Certified bond orders and charges of p-quinone methide in the Hubbard model

The molecule is C₇H₆O, with the SMILES C=C1C=CC(=O)C=C1. Its eight heavy atoms, numbered in that order, have one π orbital each, and the eight bonds are 1–2–3–4–5–6, 7–8, 2–8 and 5–7. The Hamiltonian is H = −t Σ hᵢⱼ + Σ εᵢnᵢ + U Σ nᵢ↑nᵢ↓, where hᵢⱼ = Σσ (c†ᵢσ cⱼσ + h.c.) hops along a bond. Here t = 1 and U = 6, so energies are in units of t. The site energy εᵢ is −1 on oxygen 6, and 0 elsewhere.

Consider the lowest state of this finite lattice model with eight π electrons and total spin S = Sᶻ = 0, or the equal mixture if there are several. We bound its expectation values of 12 local operators X, such as h₃₄, n₆, n₁↑n₁↓ and S₃·S₄. A bond's order is ⟨hᵢⱼ⟩/2.

Bounds are rounded outwards (lower ones down, upper ones up, after a tiny safety margin that can shift even round values). Ratios and percentages come from the printed numbers.

The Hückel levels are −2.251, −1.686, −1, −0.724, 0.121, 1, 1.396 and 2.145, so eight free electrons close a shell below a gap of 0.845. Atom by atom, the frontier orbitals are (0.42, 0.30, −0.10, −0.38, −0.17, 0.63, −0.38, −0.10) at −0.724 and (0.71, −0.09, −0.35, 0.13, 0.34, −0.30, 0.13, −0.35) at 0.121. A Lanczos vector of spin 0 over 4900 determinants shows that the lowest singlet has ⟨H⟩ ≤ −4.3539, against −3.5853 for the best determinant found, a correlation energy of 0.7686. So that singlet's ⟨X⟩ lies between the least and greatest values over all moments that obey its ceiling on ⟨H⟩, make ⟨A†B⟩ a positive semidefinite matrix, and have ⟨A†Z⟩ = 0 for Z = Σnᵢ − 8 and the total Sᶻ and S⁺. They are also invariant under spin rotations and the symmetry (3↔8, 4↔7). A and B run over 1, cᵢσ, nᵢ, nᵢ↑nᵢ↓, cᵢ↑cᵢ↓ and the spins Sᵢ and the families below, together with adjoints, spin-rotated images and i ↔ j.

level | added | moments | ⟨H⟩ ≥ | room under the ceiling | room/correlation energy | seconds for all X
1 | nᵢ↓cᵢ↑ on the 8 atoms | 188 | −5.1699 | 0.8160 | 106% | 1.4
2 | Sᶻᵢcⱼ↑ + S⁻ᵢcⱼ↓ on the 8 bonds; Sᶻᵢcₖ↑ + S⁻ᵢcₖ↓ on the 10 pairs i, k two bonds apart | 655 | −4.5049 | 0.1510 | 20% | 11
3 | Sᵢ×Sⱼ on the 8 bonds; S⁺ᵢcⱼ↓ on the 8 bonds; c†c and cc on all 28 pairs (the D, Q and G conditions); nᵢcⱼ↑ on the 8 bonds | 1514 | −4.4667 | 0.1128 | 15% | 63
4 | stationarity conditions, ⟨[H, A†B]⟩ = 0, true of any eigenstate, for A and B of the form cᵢ↑ or nᵢ↓cᵢ↑ | 1530 | −4.4645 | 0.1106 | 14% | 70

Each end of each interval on ⟨X⟩ has its own verified certificate.

X | free electrons | level 1 | level 2 | level 3 | level 4 | symmetry-averaged trial state
h₁₂ | 1.425 | [−0.30, 1.77] | [0.31, 1.35] | [0.377, 1.291] | [0.504, 1.075] | 0.910
h₂₃ | 0.958 | [0.03, 1.32] | [0.32, 0.98] | [0.357, 0.939] | [0.420, 0.839] | 0.595
h₃₄ | 1.551 | [0.09, 1.59] | [0.63, 1.31] | [0.663, 1.248] | [0.786, 1.108] | 0.963
h₄₅ | 1.034 | [0.03, 1.32] | [0.32, 0.98] | [0.357, 0.937] | [0.421, 0.837] | 0.594
h₅₆ | 1.135 | [−0.30, 1.78] | [0.32, 1.36] | [0.394, 1.309] | [0.522, 1.097] | 0.931
h₃₄ − h₄₅ | 0.517 | [−0.95, 1.24] | [−0.19, 0.83] | [−0.144, 0.764] | [0.007, 0.640] | 0.369
n₅ | 0.820 | [0.64, 1.32] | [0.85, 1.12] | [0.873, 1.092] | [0.949, 1.021] | 0.981
n₆ | 1.678 | [0.78, 1.37] | [0.93, 1.16] | [0.947, 1.129] | [0.993, 1.079] | 1.027
n₁↑n₁↓ | 0.093 | [−0.01, 0.29] | [0.000, 0.121] | [0.002, 0.106] | [0.018, 0.068] | 0.037
n₂↑n₂↓ | 0.258 | [−0.01, 0.36] | [0.017, 0.171] | [0.023, 0.156] | [0.060, 0.110] | 0.075
S₃·S₄ | −0.226 | [−0.74, 0.74] | [−0.64, −0.28] | [−0.620, −0.320] | [−0.605, −0.338] | −0.519
S₄·S₅ | −0.100 | [−0.74, 0.74] | [−0.40, −0.02] | [−0.384, −0.051] | [−0.366, −0.056] | −0.215

Level 2 proves that the interaction lowers ⟨S₃·S₄⟩. Level 4 proves that bond 3–4 has a higher order than 4–5 and that the interaction lowers ⟨n₁↑n₁↓⟩. No level proves that atom 6 has a negative π charge or that atom 5 has a positive π charge, as in the trial state. Subtracting level 4's intervals of h₃₄ and h₄₅ would give [−0.051, 0.687], 1.17 times as wide as bounding the difference itself. Stationarity narrows the intervals by 7% for S₄·S₅ up to 67% for n₅.

A worse trial state raises the ceiling. At level 3 the interval for h₄₅ then grows like this:

ceiling raised by | room | interval | width/√room
0 | 0.1128 | [0.357, 0.937] | 1.7
0.1 | 0.2128 | [0.244, 1.027] | 1.7
0.3 | 0.4128 | [0.090, 1.142] | 1.6
2 | 2.1128 | [−0.523, 1.411] | 1.3

From the first row to the third, the width goes as the room to the power 0.46, near the ½ expected if the least energy at fixed ⟨X⟩ is quadratic in ⟨X⟩.